Weighted Anderson clusters for the spin-(1, ½) Heisenberg two-leg ladder

Each cell n ∈ ℤ has spins aₙ and bₙ of lengths 1 and ½ (ħ = 1), and

H = Σₙ [aₙ·aₙ₊₁ + bₙ·bₙ₊₁ + 0.5 aₙ·bₙ].

Bound the ground-state energy per cell, e, by sharing each coupling among its copies in a finite cluster, equally and then optimally.

Gaps and percentage ranges come from the printed, rounded bounds, and the ranges are rounded outwards (lower ends down, upper ends up).

If the translates of K add up to H, then e is at least K's lowest level. All bounds are verified and rounded outwards. On the consecutive sites a₁, b₁, a₂, b₂ (written a₁…b₂), equal shares give

K = a₁·a₂ + b₁·b₂ + (1/4) (a₁·b₁ + a₂·b₂).

For total spin 0, with a₁ + b₁ of length ½ or 3/2, the matrix is [[−23/12, −2√2/3], [−2√2/3, −11/6]]. The sectors of K begin at −(15 + √57)/8 ≈ −2.819 for total spin 0 (2 multiplets), −1.964 for 1 (4), −0.659 for 2 (3) and 1.5 for 3 (1). So e ≥ −2.819.

On a₁…b₃, equal shares give

K = (1/2) (a₁·a₂ + a₂·a₃ + b₁·b₂ + b₂·b₃) + (1/6) (a₁·b₁ + a₂·b₂ + a₃·b₃).

The sectors of K begin at −2.2364 for total spin ½ (13 multiplets), −1.973 for 3/2 (17), −1.230 for 5/2 (12), −0.104 for 7/2 (5) and 1.5 for 9/2 (1). So e ≥ −2.237.

The lowest multiplet has ⟨a₁·b₁⟩ = −0.65, ⟨a₂·b₂⟩ = −0.37 and ⟨a₃·b₃⟩ = −0.65. To first order, moving part of a positive coupling to a copy with a higher mean raises the level. Optimizing and rounding gives

K = 0.5 a₁·a₂ + 0.5 a₂·a₃ + 0.5 b₁·b₂ + 0.5 b₂·b₃ − 0.1 a₁·b₁ + 0.7 a₂·b₂ − 0.1 a₃·b₃.

The sectors of K begin at −2.164 for total spin ½, −2.152 for 3/2, −1.837 for 5/2, −0.500 for 7/2 and 1.5 for 9/2. So e ≥ −2.164.

Matrix-product states of bond dimension χ give e ≤ −1.824 (χ = 2), −1.963 (χ = 4), −1.990 (χ = 8), −2.005 (χ = 16) and −2.008 (χ = 32 to 48). For 9 of the 15 clusters tried, picked by their results, the table has the lower bound with equal shares, that level's total spin, and the bound with optimized shares. A gap is the distance to −2.008 as a fraction of |e| ≈ 2.008.

cluster | spins | states | equal shares | total spin | gap | optimized | gap | time
a₁…b₂ | 4 | 36 | −2.819 | 0 | 40% | −2.819 | 40% | 0.01 s
a₁…a₃ | 5 | 108 | −2.336 | 1 | 16% | −2.333 | 16% | 0.02 s
b₁…a₄ | 6 | 216 | −2.164 | 3/2 | 7.8% | −2.163 | 7.7% | 0.04 s
a₁…a₄ | 7 | 648 | −2.202 | ½ | 9.7% | −2.140 | 6.6% | 0.09 s
a₁…b₄ | 8 | 1296 | −2.222 | 0 | 11% | −2.130 | 6.1% | 0.2 s
b₁…b₅ | 9 | 2592 | −2.172 | ½ | 8.2% | −2.110 | 5.1% | 0.3 s
a₁…a₅ | 9 | 3888 | −2.133 | 1 | 6.2% | −2.079 | 3.5% | 0.4 s
b₁…a₆ | 10 | 7776 | −2.100 | 3/2 | 4.6% | −2.067 | 2.9% | 0.7 s
b₁…b₆ | 11 | 15552 | −2.113 | 1 | 5.2% | −2.062 | 2.7% | 2 s

So −2.062 ≤ e ≤ −2.008. The lower bound comes from the row b₁…b₆, whose shares are listed below. The cluster b₁…b₅, which cuts a₁·a₂, b₀·b₁, a₁·b₁ on the left and a₅·a₆, b₅·b₆ on the right, leaves an optimized gap of 0.102, which is 1.4 times the 0.071 of a₁…a₅, which cuts a₀·a₁, b₀·b₁ on the left and a₅·a₆, b₄·b₅, a₅·b₅ on the right. On b₁…b₅ optimizing gains 0.062. With the rest kept equal, reweighting aₙ·aₙ₊₁ and bₙ·bₙ₊₁ alone recovers 53% of the unrounded gain; aₙ·bₙ alone, 18% (separate gains need not add up).

On b₁…b₆, the rounded shares below, listed from left to right, prove e ≥ −2.062. At the optimum, some state of the lowest level gives all copies of a term one mean. The means are uncertified.

term | copies' means at equal shares | new shares | common mean at the optimum | trial state
aₙ·aₙ₊₁ | −1.55, −1.30, −1.30, −1.55 | 0.17, 0.34, 0.34, 0.15 | −1.390 | −1.346
bₙ·bₙ₊₁ | −0.52, −0.35, −0.43, −0.37, −0.49 | 0.08, 0.22, 0.34, 0.27, 0.09 | −0.412 | −0.401
aₙ·bₙ | −0.49, −0.46, −0.52, −0.45, −0.65 | 0.02, 0.17, 0.2, 0.13, −0.02 | −0.518 | −0.523

The classical energy is −1.5, so fluctuations deepen it by 33.8 to 37.5%. Linear spin-wave theory gives −1.9680, above [−2.062, −2.008].

With coupling J on aₙ·bₙ, the cluster a₁…b₃ has these rounded best shares. The upper bounds use χ ≤ 16.

J | equal-share bound | shares of aₙ·aₙ₊₁ | bₙ·bₙ₊₁ | aₙ·bₙ | e ≥ | e ≤
0.25 | −2.108 | 0.5, 0.5 | 0.5, 0.5 | −0.05, 0.35, −0.05 | −2.046 | −1.892
0.75 | −2.385 | 0.5, 0.5 | 0.5, 0.5 | 0, 0.75, 0 | −2.314 | −2.151
1 | −2.551 | 0.5, 0.5 | 0.5, 0.5 | 0, 1, 0 | −2.484 | −2.320
1.5 | −2.924 | 0.5, 0.5 | 0.5, 0.5 | 0.25, 1, 0.25 | −2.867 | −2.705